Deep tunnelling of CD₃ in ethyl thiocyanate

The CD₃ group of ethyl thiocyanate (SMILES CCSC#N), with the dihedral C–C–S–C near 175°, turns about its C–C bond. In cm⁻¹, on 2π-periodic functions,

H = −3.09 d²/dφ² + V, V = 1096(1 − cos 3φ)/2 − 5(1 − cos 6φ)/2.

V was fitted to MP2/def2-TZVP energies along a relaxed scan, and F = 3.09 comes from the reduced moment of inertia; the rounded numbers define H.

The ground state, of energy E₀, has period 2π/3. The lowest level whose state gains a phase exp(2πi/3) over that angle lies higher by δ. Bound δ without subtracting two energies. All claims are about this model, not about experiment.

Bounds on E₀, δ and the integrals M and R are rounded outwards (lower ones down, upper ones up), but the tabulated q± and ψ± to the nearest. Ratios, percentages and bounds on δ come from the printed numbers.

Put θ = 3φ, let ψ be the ground state, and write M = ∫ψ² dθ and R = ∫ψ⁻² dθ over one period. Write the other state as fψ, with f(θ + 2π) = exp(2πi/3)f(θ). Then δ = min 27.81∫ψ²|f′|²/∫ψ²|f|². Over any period f changes by √3|f|, so by Cauchy–Schwarz 3|f|² ≤ R∫ψ²|f′|², and δ ≥ 83.43/(MR). Since 4·5 < 1096, V rises all the way from θ = 0 to π, and ψ falls. Now try f = 1 + (exp(2πi/3) − 1)t, with t(θ) = R⁻¹∫₀^θ ψ⁻². It has |f|² = 1 − 3t(1 − t), and ψ²t ≤ θ/R up to π, so ∫ψ²|f|² ≥ M − 3π²/R and δ ≤ 83.43/(MR − 3π²).

A rough E₀ is enough. With c = cos θ, exp(3c) has local energy 292.71 − 464.57c + 255.29c² ≥ 81.3, which is Barta's lower bound. The state cos^12(θ/2) has ⟨c⟩ = 12/13 and energy 27.81·12²/92 + 1096/26 − 5·25/(13·14) ≈ 43.53 + 42.15 − 0.69. So 81.3 ≤ E₀ ≤ 85.

Start at the barrier top with ψ = 1, ψ′ = 0, and follow ψ″ = qψ, q = (V − E₀)/27.81, into the well. By Sturm's comparison a larger q makes ψ larger. On 8 steps of 22.5°, use q₊ = (max V − 81.3)/27.81 or q₋ = (min V − 85)/27.81, with values of ψ± at each step's end:

θ | V | q₋ | q₊ | ψ₋ | ψ₊
180° to 157.5° | 1096.0 to 1053.6 | 34.83 | 36.49 | 5.12 | 5.41
157.5° to 135° | 1053.6 to 933.0 | 30.49 | 34.96 | 45.9 | 55.2
135° to 112.5° | 933.0 to 753.4 | 24.04 | 30.63 | 334 | 502
112.5° to 90° | 753.4 to 543.0 | 16.47 | 24.17 | 1810 | 3670
90° to 67.5° | 543.0 to 334.0 | 8.954 | 16.60 | 6840 | 20000
67.5° to 45° | 334.0 to 158.0 | 2.625 | 9.087 | 17100 | 76100
45° to 22.5° | 158.0 to 41.0 | −1.583 | 2.758 | 27500 | 192000
22.5° to 0° | 41.0 to 0.0 | −3.056 | −1.450 | held | 314000

The first entries are cosh(5.901π/8) and cosh(6.040π/8). ψ₋ is held constant from the step on which it would turn down, since the true ψ keeps rising. Integrating exactly, M ≤ 2∫ψ₊² ≤ 6.91×10¹⁰ and R ≤ 2∫ψ₋⁻² ≤ 0.3392, which already proves δ ≥ 3.55×10⁻⁹ cm⁻¹. The table refines the steps, and its starred rows use 84.809 ≤ E₀ ≤ 84.81, from 13 plane waves and a Schur complement.

steps | M | R | δ | upper/lower | time
8 | [1.13×10⁹, 6.91×10¹⁰] | [0.3311, 0.3392] | [3.55×10⁻⁹, 2.23×10⁻⁷] | 63 | 1 ms
20 | [4.18×10⁹, 2.27×10¹⁰] | [0.3313, 0.3336] | [1.10×10⁻⁸, 6.03×10⁻⁸] | 5.5 | 2 ms
100 | [8.02×10⁹, 1.22×10¹⁰] | [0.33162, 0.33249] | [2.05×10⁻⁸, 3.14×10⁻⁸] | 1.53 | 8 ms
500 | [9.11×10⁹, 1.08×10¹⁰] | [0.33171, 0.33237] | [2.32×10⁻⁸, 2.77×10⁻⁸] | 1.19 | 40 ms
2500 | [9.35×10⁹, 1.05×10¹⁰] | [0.33172, 0.33235] | [2.39×10⁻⁸, 2.69×10⁻⁸] | 1.13 | 200 ms
2500* | [9.39×10⁹, 9.52×10⁹] | [0.3323085, 0.3323185] | [2.637×10⁻⁸, 2.674×10⁻⁸] | 1.014 | 200 ms
20000* | [9.451×10⁹, 9.467×10⁹] | [0.3323127, 0.3323142] | [2.6519×10⁻⁸, 2.6565×10⁻⁸] | 1.0017 | 1.4 s

At 2500 steps the rough E₀ accounts for 89% of ln(upper/lower). In the end E₀ is known to 0.001 cm⁻¹ and δ to 4.6×10⁻¹¹, or 0.17% of itself; subtraction would need both levels to 13 digits (uncertified, it gives 2.6541×10⁻⁸). Half a tunnelling period of the CD₃ group in ethyl thiocyanate is about 0.00063 s. Mathieu's deep-well formula 166.86·√(2/π)·s^(3/4)·exp(−4√s), with s = 1096/27.81 ≈ 39.4103 and the term −5(1 − cos 6φ)/2 ignored, gives 2.60×10⁻⁸, or 0.980 times the lower bound.

Gaps and ratios use the printed bounds unless stated. Intermediate decimals and uncertified values are each rounded from full precision. The final bounds are the row with 20000 steps, and the worked staircase is the first row.